A Peierls distortion of the extended Hubbard model on the chain at n = 1

Spin-½ electrons move on an infinite one-dimensional lattice with sites A and B in each cell. Each cell's bonds, with the far end's cell offset in brackets, are A–B, B–A(1). Each site has two bonds.

  H = Σ_bonds [−t T_ij + V q_i q_j] + Σ_sites (U/2) q_i²,

with T_ij = Σ_σ (c†_iσ c_jσ + h.c.) and q_i = n_i − 1. Here t = 1, V = 1 and U = 12. There is n = 1 electron per site, and e is the ground-state energy per site. A static distortion multiplies t by 1 + u on A–B, and by 1 − u on B–A(1), at an elastic cost Ku² per site, with |u| ≤ 1. For which K does the minimum of Φ = e(u) + Ku² provably lie at u ≠ 0, and where?

Bounds on e, Φ and |u| are rounded outwards (lower ones down, upper ones up), and the limits on K down. Gaps come from the printed numbers.

Lower bounds come from Anderson's argument. In a symmetry-averaged state equivalent terms have equal means, so one cell of H has the same mean as any cluster operator h with the same total coefficient for each type of term. That mean is at least the lowest level of h over all particle numbers. All sites are equivalent. At u ≠ 0 only the symmetries that keep the distortion count, so some types split. The coefficients are optimized on the sites A0 B0 A1 B1, and then on A0 B0 A1 B1 A2 B2 A3 B3, there with T_ij and S_i·S_j allowed on further pairs (S_i the spin at i), in 12 s a point. Sites are named by position, so B1 is site B of cell 1. Upper bounds are from matrix-product states of bond dimension up to 56. The gap between the two is given relative to the energy 0.2438 that the undistorted trial state gains over uncorrelated sites, filled at random so as to minimize just the on-site terms. These have energy 0.

At u = 0, with sites numbered from 1 as listed, the coefficients on four sites round to
  h = −(T_12 + T_34)/2 − T_23 + 0.3(q_1² + q_4²)/2 + 11.7(q_2² + q_3²)/2 + (q_1 q_2 + q_3 q_4)/2 + q_2 q_3.
With 0, 1, 2, … electrons the lowest levels are about 14.00, 5.62, −0.15, −0.36, −0.548, −0.36, −0.15, 5.62, 14.00. The proved minimum gives e ≥ −0.5482/2 = −0.2741.

At u = 0.5, the coefficients on four sites round to
  h = −1.5(T_12 + T_34)/2 − 0.5 T_23 + 0.8(q_1² + q_4²)/2 + 11.2(q_2² + q_3²)/2 + (q_1 q_2 + q_3 q_4)/2 + q_2 q_3.
The levels are about 14.00, 6.32, 0.49, −0.16, −0.798, −0.16, 0.49, 6.32, 14.00. The proved minimum gives e ≥ −0.7979/2 ≥ −0.3990.

The table's other lower bounds, including all those on 8 sites, come from separate certificates that are not shown. Unless stated otherwise, what follows uses the better lower bound in each row.
u | lower bound, 4 sites | lower bound, 8 sites | upper bound | gap
0 | −0.2741 | −0.2486 | −0.2438 | 2.0%
0.1 | −0.2807 | −0.2597 | – | –
0.2 | −0.2990 | −0.2846 | −0.2843 | 0.12%
0.3 | −0.3263 | −0.3165 | −0.3163 | 0.082%
0.4 | −0.3601 | −0.3533 | −0.3532 | 0.041%
0.5 | −0.3990 | −0.3944 | −0.3943 | 0.041%
0.6 | −0.4421 | −0.4391 | −0.4390 | 0.041%
0.8 | −0.5396 | −0.5387 | −0.5386 | 0.041%
1 | −0.6508 | −0.6507 | – | –

The lattice distorts if some trial state has Φ below the lower bound at u = 0:
  u = 0.2: (−0.2486 + 0.2843)/0.2² proves it for K < 0.892
  u = 0.3: (−0.2486 + 0.3163)/0.3² proves it for K < 0.752
  u = 0.4: (−0.2486 + 0.3532)/0.4² proves it for K < 0.653
  u = 0.5: (−0.2486 + 0.3943)/0.5² proves it for K < 0.582
  u = 0.6: (−0.2486 + 0.4390)/0.6² proves it for K < 0.528
  u = 0.8: (−0.2486 + 0.5386)/0.8² proves it for K < 0.453
So u ≠ 0 for every K < 0.892. The bound from four sites would reach K < 0.494. If the trial energy at u = 0 were exact, the limit would be 1.012.

A symmetry reverses u, and e is concave in u since H is linear in it. So between grid points e lies above the chords of the lower bounds. At K = 0.71 the best trial state has Φ ≤ −0.2843 + 0.71 × 0.2² ≤ −0.2559.
range of u | slope of the chord | Φ is at least | verdict
0 to 0.1 | −0.111 | −0.2530 | excluded
0.1 to 0.2 | −0.249 | −0.2567 | possible
0.2 to 0.3 | −0.319 | −0.2567 | possible
0.3 to 0.4 | −0.368 | −0.2526 | excluded
0.4 to 0.5 | −0.411 | −0.2397 | excluded
0.5 to 0.6 | −0.447 | −0.2169 | excluded
0.6 to 0.8 | −0.498 | −0.1835 | excluded
0.8 to 1 | −0.56 | −0.0843 | excluded
Solving for the crossings, and rounding outwards, leaves 0.14 ≤ |u| ≤ 0.26.

At K = 0.49, u = 0.4 gives Φ ≤ −0.2748, which leaves 0.34 ≤ |u| ≤ 0.45. At K = 1, u = 0.2 gives Φ ≤ −0.2443, which leaves |u| ≤ 0.21. At K = 4, u = 0 gives Φ ≤ −0.2438, which leaves |u| ≤ 0.06.